Bottom of the lowest band, from local energies, in an orthorhombic lattice with space group Pccm

A particle in the infinite continuum has H = −∇² + V, where

V = −C₁ + 1.5 C₂ + 2 C₃
C₁ = cos y
C₂ = cos x
C₃ = sin x sin y cos z

The coordinates are the phases bᵢ·r of the cell's reciprocal basis, so ∇² = ∂x² + 0.75∂y² + 1.25∂z², with energies in units of ħ²b₁²/2m. Reciprocal vectors G = (h, j, l) have integer entries, and |G|² = h² + 0.75j² + 1.25l². Bound the least energy E₀, which is measured from V's mean.

Bounds are rounded outwards (lower ones down, upper ones up). Percentages come from the printed numbers.

Term by term V ≥ −(1×1 + 1.5×1 + 2×1) = −4.5, and subdividing the cell proves V ≥ v = −2.8. To improve on E₀ ≥ −2.8, write H = (∇ + ∇S)†·(∇ + ∇S) + ε, with S real and periodic. Here ε = V + ∇²S − |∇S|² is the local energy of exp(−S). The first term is nonnegative and annihilates exp(−S), so min ε ≤ E₀ ≤ max ε (Barta).

Build S from C₁, C₂ and C₃. Each symmetrized wave C below has −∇²C = tC, so its coefficient in ∇Cᵢ·∇Cⱼ is that in CᵢCⱼ times (tᵢ + tⱼ − t)/2.

wave | t | size at most
C₁ | 0.75 | 1
C₂ | 1 | 1
C₃ | 3 | 1
C₄ = cos x cos y | 1.75 | 1
C₅ = cos 2y | 3 | 1
C₆ = cos 2x | 4 | 1
C₇ = cos 2z | 5 | 1
C₈ = sin x sin 2y cos z | 5.25 | 1
C₉ = sin 2x sin y cos z | 6 | 1
C₁₀ = cos 2x cos 2y | 7 | 1
C₁₁ = cos 2y cos 2z | 8 | 1
C₁₂ = cos 2x cos 2z | 9 | 1
C₁₃ = cos 2x cos 2y cos 2z | 12 | 1

C₁² = 1/2 + (1/2) C₅, so |∇C₁|² = 3/8 − (3/8) C₅
C₁C₂ = C₄, so ∇C₁·∇C₂ = 0
C₁C₃ = (1/2) C₈, so ∇C₁·∇C₃ = −(3/8) C₈
C₂² = 1/2 + (1/2) C₆, so |∇C₂|² = 1/2 − (1/2) C₆
C₂C₃ = (1/2) C₉, so ∇C₂·∇C₃ = −(1/2) C₉
C₃² = 1/8 − (1/8) C₅ − (1/8) C₆ + (1/8) C₇ + (1/8) C₁₀ − (1/8) C₁₁ − (1/8) C₁₂ + (1/8) C₁₃, so |∇C₃|² = 3/8 − (3/16) C₅ − (1/8) C₆ + (1/16) C₇ − (1/16) C₁₀ + (1/8) C₁₁ + (3/16) C₁₂ − (3/8) C₁₃

For S = s₁C₁ + s₂C₂ + s₃C₃, ε has mean −0.375 s₁² − 0.5 s₂² − 0.375 s₃², and its terms include C₁ times −1 − 0.75 s₁, C₂ times 1.5 − s₂ and C₃ times 2 − 3 s₃.

The coefficients −4/3, 1.5 and 2/3 would make ∇²S cancel V. Tuned for a term-by-term estimate, S = −0.17 C₁ + 0.17 C₂ + 0.66 C₃ gives
ε = −0.1886375 − 0.8725 C₁ + 1.33 C₂ + 0.02 C₃ + 0.0925125 C₅ + 0.0689 C₆ − 0.027225 C₇ − 0.08415 C₈ + 0.1122 C₉ + 0.027225 C₁₀ − 0.05445 C₁₁ − 0.081675 C₁₂ + 0.16335 C₁₃.
The waves add up to at most 2.935 in size, so E₀ ≥ −3.13, which is no better than v.

Tuned for the true minimum, S = −0.57 C₁ + 0.68 C₂ + 0.43 C₃ gives
ε = −0.422375 − 0.5725 C₁ + 0.82 C₂ + 0.71 C₃ + 0.15650625 C₅ + 0.2543125 C₆ − 0.01155625 C₇ − 0.183825 C₈ + 0.2924 C₉ + 0.01155625 C₁₀ − 0.0231125 C₁₁ − 0.03466875 C₁₂ + 0.0693375 C₁₃.
At (π/2, π/2, π), ε ≈ −1.42, and subdivision proves −1.48 ≤ ε ≤ 1.4 everywhere.

Since min ε is concave in S, it can be maximized numerically, and then proved by subdivision. The listed waves join S in order of their terms' sizes in the last ε above. The shortfall is measured from the upper end of −1.2273 ≤ E₀ ≤ −1.2272, which Ritz's method and a Schur complement give in 620 fully symmetric functions (the ground state is positive, so it has that symmetry).

waves in S | rounded coefficients of C₁, C₂, C₃ | E₀ ≥ | relative shortfall | time
C₁, C₂ and C₃ | −0.57, 0.67, 0.43 | −1.474 | 20% | 0.1 s
+ C₆, C₉ | −0.60, 0.88, 0.48 | −1.399 | 14% | 0.3 s
+ C₅, C₈, C₁₃ | −0.78, 0.86, 0.53 | −1.334 | 8.7% | 2.2 s
+ C₄, C₇, C₁₀, C₁₁, C₁₂ | −0.80, 0.88, 0.53 | −1.291 | 5.2% | 0.6 s
+ 13 more from the previous row's ε | −0.90, 0.99, 0.58 | −1.255 | 2.3% | 0.97 s

Add one wave to C₁, C₂ and C₃ and optimize again, for six of the ten others. C₅ with a rounded coefficient of 0.024 gives E₀ ≥ −1.456 (removing 7.3% of the shortfall), C₆ with 0.017 gives −1.462 (4.9%), C₈ with −0.010 gives −1.465 (3.6%), C₉ with 0.017 gives −1.454 (8.1%) and C₁₃ with −0.0033 gives −1.464 (4.1%). C₁₂ removes little or nothing.

Second-order perturbation theory gives −1²×(1/2)/0.75 − 1.5²×(1/2)/1 − 2²×(1/8)/3 ≈ −1.958, which is provably too low, by about 60% of |E₀|.